The saturation field of the spin-1 XX J₁–J₂ chain with single-ion anisotropy

Each site n ∈ ℤ has a spin Sₙ of length 1 (ħ = 1), and

H = H₀ − h Sᶻ_total, with H₀ = Σₙ [SˣₙSˣₙ₊₁ + SʸₙSʸₙ₊₁ − 0.25 (SˣₙSˣₙ₊₂ + SʸₙSʸₙ₊₂) + (Sᶻₙ)²].

Bracket h_sat, the least h at which the polarized state is a ground state.

Upper bounds are rounded up.

The polarized state has ⟨H₀⟩ = 1 per site. A magnon (one spin lowered by a step) of momentum k costs h + T(k), with T(k) = −1 + 2 cos k − 0.5 cos 2k.

With u = cos k, h + T = h − u² + 2u − 0.5. This is h + 0.5 at k = 0 and h − 3.5 at k = π. Over all k, the largest root in h occurs at k = π. Below it a magnon lowers the energy, so h_sat ≥ h₁ = 3.5, where h + T = −(u − 3)(u + 1).

For each spin let ν = s − Sᶻ and β = S⁺/√(2s). Then, summing the quadratic form over sites, H = const + β†(h + T)β + V, with

V = Σₙ (h + 1) νₙ(νₙ − 1)/2.

At h = 3.5, with |A|² = A†A, β†(h + T)β = Σₙ [(1/2) |S⁺ₙ + S⁺ₙ₊₁|² + (1/8) |S⁺ₙ − S⁺ₙ₊₂|²]. Every part is nonnegative at h₁, so h_sat = h₁ exactly.

For comparison, H is the sum of the translates of

K = (1/2) (Sˣ₁Sˣ₂ + Sʸ₁Sʸ₂ + Sˣ₂Sˣ₃ + Sʸ₂Sʸ₃) − (1/4) (Sˣ₁Sˣ₃ + Sʸ₁Sʸ₃) + (1/3) [(Sᶻ₁)² + (Sᶻ₂)² + (Sᶻ₃)²] − h[(1/3) (Sᶻ₁ + Sᶻ₂ + Sᶻ₃)],

whose polarized state lies below all its states with 1, 2, 3 and 4 magnons beyond h ≈ 3.5292, 2.816, 2.112 and 1.408 respectively (no larger number needs more than the highest of these), so h_sat ≤ 3.530. Adding to K the best terms that cancel between translates gives 3.50001.

With coupling g on (Sᶻₙ)², the cluster S₁…S₅ confirms each h₁ as h_sat to 0.00001:

g | h₁ | reached at
−1 | 1.5 | k = π
0.25 | 2.75 | k = π
0.5 | 3 | k = π
1.5 | 4 | k = π
2 | 4.5 | k = π
3 | 5.5 | k = π